Three lower bounds compared for a sech-type well in two-dimensional hyperbolic space

(a) A particle in two-dimensional hyperbolic space of curvature −1 has H = −∇² + V with V = −4 sech⁴r − 2 sech⁶r (ħ²/2m = 1), where r is the distance from a fixed point. E₀ is its lowest energy. Bound E₀ by a solvable potential, by a factorization and by Temple's inequality.
(b) As in (a), with V = −4 sech⁴r − 4 sech⁶r.

Bounds are rounded outwards (lower ones down, upper ones up), and energy variances are rounded up. Gaps, percentages and ratios of misses come from the rounded numbers as printed.

(a) The ground state has no node, so work among radial states. Here ∇²ψ = ψ″ + ψ′ coth r, with weight sinh r. Put y = sech²r ∈ (0, 1], so that y′ = −2y tanh r, tanh²r = 1 − y and V = −4y² − 2y³.

The Pöschl–Teller potential V₀ = −6y has levels eₙ = 1/4 − (3/2 − 2n)² for n < 3/4, and a continuum from 1/4. Since
  V − V₀ = 6y − 4y² − 2y³ = y(1 − y)(6 + 2y) ≥ 0
min–max gives E₀ ≥ −2.

For real W(r), integrating ‖ψ′ + Wψ‖² by parts gives H = A†A + U, with A = d/dr + W and U = V + div W − W², where div W = W′ + W coth r. As A†A ≥ 0, E₀ ≥ inf U, and a number lies under U if the difference can be written with no negative term. With W = ay tanh r, U = −ay + (−a² + 3a − 4)y² + (a² − 2)y³, and inf U is largest near a = 2.55. For W = 3y tanh r,
  div W = 9y² − 3y and W² = 9y² − 9y³
  U = −3y − 4y² + 7y³
  U + 7/4 = 7/4 − 3y − 4y² + 7y³ = (y − 3/5)²(206/55 + 7y) + (36/55)(y − 47/60)² ≥ 0
so E₀ ≥ −7/4 = −1.75.

Let E₁ be the bottom of the rest of the spectrum in this sector. With the same comparison to V₀ = −6y, min–max gives E₁ ≥ 1/4. If E₁ ≥ ρ, then (H − E₀)(H − ρ) ≥ 0, so a state of mean energy η < ρ and variance σ² gives Temple's bounds η − σ²/(ρ − η) ≤ E₀ ≤ η.

For ψ = (1 + y)φ with φ = (sech r)^(3/2), (H + 1)ψ = (1/4 − 4y + 47y²/4 − 6y³ − 2y⁴)φ. Averaging over the normalized φ², ⟨yⁿ⁺¹⟩/⟨yⁿ⟩ = (n + 1)/(n + 2), so ⟨y⟩ = 1/2, ⟨y²⟩ = 1/3, ⟨y³⟩ = 1/4, ⟨y⁴⟩ = 1/5, ⟨y⁵⟩ = 1/6, ⟨y⁶⟩ = 1/7, ⟨y⁷⟩ = 1/8 and ⟨y⁸⟩ = 1/9. Then
  ‖ψ‖² = ⟨1 + 2y + y²⟩ = 1 + 1 + 1/3 = 7/3
  (ψ, (H + 1)ψ) = ⟨1/4 − 15y/4 + 31y²/4 + 23y³/4 − 8y⁴ − 2y⁵⟩ = 1/4 − 15/8 + 31/12 + 23/16 − 8/5 − 1/3 = 37/80
  ‖(H + 1)ψ‖² = ⟨1/16 − 2y + 175y²/8 − 97y³ + 2961y⁴/16 − 125y⁵ − 11y⁶ + 24y⁷ + 4y⁸⟩ = 1/16 − 1 + 175/24 − 97/4 + 2961/80 − 125/6 − 11/7 + 3 + 4/9 = 197/1260
so η = −1 + (37/80)/(7/3) = −449/560 and σ² = (197/1260)/(7/3) − (111/560)² < 0.0278. Thus E₀ ≥ −449/560 − 0.0278/(1/4 + 449/560) > −0.8283.

So −0.8283 ≤ E₀ ≤ −0.8017, a gap of 2.5% of the binding energy (1.06 below the continuum at 1/4). Numerically (uncertified) E₀ ≈ −0.80602. On the same scale the lower bounds −2.0000, −1.7500 and −0.8283 miss it by 113%, 89% and 2.1%, and the upper by 0.41%. Here Temple's inequality comes 0.94398/0.02228 ≈ 42 times closer than the factorization.

(b) Put y = sech²r ∈ (0, 1], so that y′ = −2y tanh r, tanh²r = 1 − y and V = −4y² − 4y³.

The Pöschl–Teller potential V₀ = −70y/9 has levels eₙ = 1/4 − (11/6 − 2n)² for n < 11/12, and a continuum from 1/4. Since
  V − V₀ + 2/9 = 2/9 + 70y/9 − 4y² − 4y³ = (1 − y)(2/9 + 8y + 4y²) ≥ 0
min–max gives E₀ ≥ −28/9 − 2/9 = −10/3.

With W = (a + by) tanh r, U = a − a² + (a² − 2ab + a − b)y + (2ab − b² + 3b − 4)y² + (b² − 4)y³, and inf U is largest near a = 1.69 and b = 1.52. For W = (169/100 + 38y/25) tanh r,
  div W = 169/100 + 17y/100 + 114y²/25 and W² = 28561/10000 + 4563y/2000 − 1767y²/625 − 1444y³/625
  U = −11661/10000 − 4223y/2000 + 2117y²/625 − 1056y³/625
  U + 3181/2000 = (y − 1/2)²(1061/625 − 1056y/625) + 17y/2000 ≥ 0
so E₀ ≥ −3181/2000 > −1.591.

The Pöschl–Teller potential V₀ = −35y/4 has levels eₙ = 1/4 − (2 − 2n)² for n < 1, and a continuum from 1/4. Since
  V − V₀ = 35y/4 − 4y² − 4y³ = y(1 − y)(8 + 4y) + 3y/4 ≥ 0
min–max gives E₁ ≥ 1/4.

For ψ = (1 + 2y)φ with φ = (sech r)^(3/2), (H + 2)ψ = (5/4 − 39y/4 + 55y²/2 − 12y³ − 8y⁴)φ. Averaging over the normalized φ², ⟨yⁿ⁺¹⟩/⟨yⁿ⟩ = (n + 1)/(n + 2), so ⟨y⟩ = 1/2, ⟨y²⟩ = 1/3, ⟨y³⟩ = 1/4, ⟨y⁴⟩ = 1/5, ⟨y⁵⟩ = 1/6, ⟨y⁶⟩ = 1/7, ⟨y⁷⟩ = 1/8 and ⟨y⁸⟩ = 1/9. Then
  ‖ψ‖² = ⟨1 + 4y + 4y²⟩ = 1 + 2 + 4/3 = 13/3
  (ψ, (H + 2)ψ) = ⟨5/4 − 29y/4 + 8y² + 43y³ − 32y⁴ − 16y⁵⟩ = 5/4 − 29/8 + 8/3 + 43/4 − 32/5 − 8/3 = 79/40
  ‖(H + 2)ψ‖² = ⟨25/16 − 195y/8 + 2621y²/16 − 2265y³/4 + 3881y⁴/4 − 504y⁵ − 296y⁶ + 192y⁷ + 64y⁸⟩ = 25/16 − 195/16 + 2621/48 − 2265/16 + 3881/20 − 84 − 296/7 + 24 + 64/9 = 407/315
so η = −2 + (79/40)/(13/3) = −803/520 and σ² = (407/315)/(13/3) − (237/520)² < 0.0905. Thus E₀ ≥ −803/520 − 0.0905/(1/4 + 803/520) > −1.595.

So −1.591 ≤ E₀ ≤ −1.544, a gap of 2.6% of the binding energy (1.80 below the continuum at 1/4). Numerically (uncertified) E₀ ≈ −1.5491. On the same scale the lower bounds −3.334, −1.591 and −1.595 miss it by 99%, 2.3% and 2.6%, and the upper by 0.28%.